Which solvable potential comes closest to the Cornell potential for bottomonium?

In the continuum in three dimensions, H = −0.2∇² + V(r), in GeV and GeV⁻¹, for two quarks of mass 5, with V(r) = −0.4/r + 0.15r. With n radial nodes, bound the levels (n = 0, ℓ = 1), (n = 1, ℓ = 0), (n = 0, ℓ = 2) and (n = 1, ℓ = 1) by pointwise comparison with solvable potentials. Errors, in brackets, are relative to the kinetic energy.

Bounds are rounded outwards (lower ones down, upper ones up); bounds on U − W may have an extra margin. Errors and the gap come from the printed numbers.

Let U be V plus the centrifugal term. If U − W ≥ c everywhere, min–max puts each level above c plus W's level, and U − W ≤ c puts it below. Each c is proved in interval arithmetic, for rounded parameters. Only some of the forms tried are listed. On each side the last is the best, leaving aside any that barely improves on a simpler one. Errors are measured from the middle of the node count's interval.

For n = 0, ℓ = 1, U = −0.4/r + 0.15r + 0.4/r², and a validated node count gives 0.34883 < E < 0.34884, with a kinetic energy near 0.269.
- The Coulomb form, W = 0.2[s(s − 1)/r² − b/r], has the level 0.2[−b²/(2n + 2s)²]. With s = 2 and b = 4.42: W = 0.4/r² − 0.884/r and U − W ≥ 0.5388, tightest at r ≈ 1.8. Adding 0.2[−(4.42/4)²] ≈ −0.2442 gives E ≥ 0.294 (20%).
- The Pöschl–Teller form, W = 0.2[α²s(s − 1)/sinh²(αr) − α²b(b + 1) sech²(αr)], has the level 0.2[−α²(b − s − 2n)²] if b > s + 2n. With α = 0.35, s = 1.61 and b = 5.12: W = 0.02406145/sinh²(0.35r) − 0.7676928 sech²(0.35r) and U − W ≥ 0.64157, tightest at r ≈ 1.1 and 2.6. Adding 0.2[−(0.35·3.51)²] ≈ −0.30184 gives E ≥ 0.3397 (3.4%).
- From below, the search found no gain from moving s away from 2 in the Coulomb form.
- The oscillator form, W = 0.2[s(s − 1)/r² + b²r²], has the level 0.2[b(4n + 2s + 1)]. With s = 2 and b = 0.519: W = 0.4/r² + 0.0538722r² and U − W ≤ −0.1125, tightest at r ≈ 2.2. Adding 0.2[0.519·5] ≈ 0.5190 gives E ≤ 0.407 (22%).
- The trigonometric Rosen–Morse form, W = 0.2[s(s − 1)α²/sin²(αr) − bα cot(αr)], has the level 0.2[−b²/(2n + 2s)² + α²(n + s)²] inside a wall at π/α. With α = 0.48, s = 2.27 and b = 4.07: W = 0.132844032/sin²(0.48r) − 0.39072 cot(0.48r) and U − W ≤ 0.27851, tightest at r ≈ 1.1 and 2.7. Adding 0.2[1.0896² − (4.07/4.54)²] ≈ 0.07671 gives E ≤ 0.3553 (2.4%).
- From above, the search found no gain from moving s away from 2 in the oscillator form.
The gap is 5.8%. This is how far the two best curves lie from U:
r | 0.74 | 1.3 | 2 | 2.9 | 3.8
probability inside r | 2% | 16% | 51% | 86% | 98%
Pöschl–Teller, below | 0.0270 | 0.0023 | 0.0039 | 0.0014 | 0.0307
trigonometric Rosen–Morse, above | 0.0226 | 0.0009 | 0.0029 | 0.0004 | 0.0289

For n = 1, ℓ = 0, U = −0.4/r + 0.15r, and a validated node count gives 0.4391 < E < 0.4392, with a kinetic energy near 0.319.
- Coulomb, with s = 1 and b = 4.43: W = −0.886/r and U − W ≥ 0.5399, tightest at r ≈ 1.8. Adding 0.2[−(4.43/4)²] ≈ −0.2453 gives E ≥ 0.294 (46%).
- Pöschl–Teller, with α = 0.63, s = 0.67 and b = 3.62: W = −0.017550918/sinh²(0.63r) − 1.327582872 sech²(0.63r) and U − W ≥ 0.4248, tightest at r ≈ 0.22 and 2.7. Adding 0.2[−(0.63·0.95)²] ≈ −0.0716 gives E ≥ 0.353 (27%).
- Oscillator, with s = 1 and b = 0.412: W = 0.0339488r² and U − W ≤ 0.0116, tightest at r ≈ 2.9. Adding 0.2[0.412·7] ≈ 0.5768 gives E ≤ 0.589 (47%).
- Trigonometric Rosen–Morse, with α = 0.58, s = 1.1 and b = 2.71: W = 0.0074008/sin²(0.58r) − 0.31436 cot(0.58r) and U − W ≤ 0.2556, tightest at r ≈ 0.33 and 3.1. Adding 0.2[1.218² − (2.71/4.2)²] ≈ 0.21344 gives E ≤ 0.470 (9.7%).

For n = 0, ℓ = 2, U = −0.4/r + 0.15r + 1.2/r², and a validated node count gives 0.55219 < E < 0.55220, with a kinetic energy near 0.289.
- Coulomb, with s = 3 and b = 6.97: W = 1.2/r² − 1.394/r and U − W ≥ 0.7722, tightest at r ≈ 2.6. Adding 0.2[−(6.97/6)²] ≈ −0.2699 gives E ≥ 0.502 (17%).
- Pöschl–Teller, with α = 0.22, s = 2.59 and b = 9.67: W = 0.039863208/sinh²(0.22r) − 0.998771752 sech²(0.22r) and U − W ≥ 1.03394, tightest at r ≈ 1.7 and 3.6. Adding 0.2[−(0.22·7.08)²] ≈ −0.48522 gives E ≥ 0.5487 (1.2%).
- Oscillator, with s = 3 and b = 0.414: W = 1.2/r² + 0.0342792r² and U − W ≤ 0.0088, tightest at r ≈ 2.9. Adding 0.2[0.414·7] ≈ 0.5796 gives E ≤ 0.589 (13%).
- Trigonometric Rosen–Morse, with α = 0.35, s = 3.57 and b = 6.84: W = 0.22478505/sin²(0.35r) − 0.4788 cot(0.35r) and U − W ≤ 0.42731, tightest at r ≈ 1.8 and 3.6. Adding 0.2[1.2495² − (6.84/7.14)²] ≈ 0.12870 gives E ≤ 0.5561 (1.4%).

For n = 1, ℓ = 1, U = −0.4/r + 0.15r + 0.4/r², and a validated node count gives 0.6475 < E < 0.6476, with a kinetic energy near 0.328.
- Coulomb, with s = 2 and b = 7.03: W = 0.4/r² − 1.406/r and U − W ≥ 0.7769, tightest at r ≈ 2.6. Adding 0.2[−(7.03/6)²] ≈ −0.2746 gives E ≥ 0.502 (44%).
- Pöschl–Teller, with α = 0.25, s = 1.58 and b = 8.68: W = 0.011455/sinh²(0.25r) − 1.05028 sech²(0.25r) and U − W ≥ 0.9577, tightest at r ≈ 1.0 and 4.0. Adding 0.2[−(0.25·5.1)²] ≈ −0.3251 gives E ≥ 0.632 (4.7%).
- Oscillator, with s = 2 and b = 0.358: W = 0.4/r² + 0.0256328r² and U − W ≤ 0.0968, tightest at r ≈ 3.6. Adding 0.2[0.358·9] ≈ 0.6444 gives E ≤ 0.742 (29%).
- Trigonometric Rosen–Morse, with α = 0.38, s = 2.47 and b = 5.53: W = 0.104860392/sin²(0.38r) − 0.42028 cot(0.38r) and U − W ≤ 0.442, tightest at r ≈ 1.1 and 4.2. Adding 0.2[1.3186² − (5.53/6.94)²] ≈ 0.2208 gives E ≤ 0.663 (4.7%).

By these comparisons, the step from (n = 0, ℓ = 1) up to (n = 1, ℓ = 0) is between −0.01 and 0.14, which leaves their order open.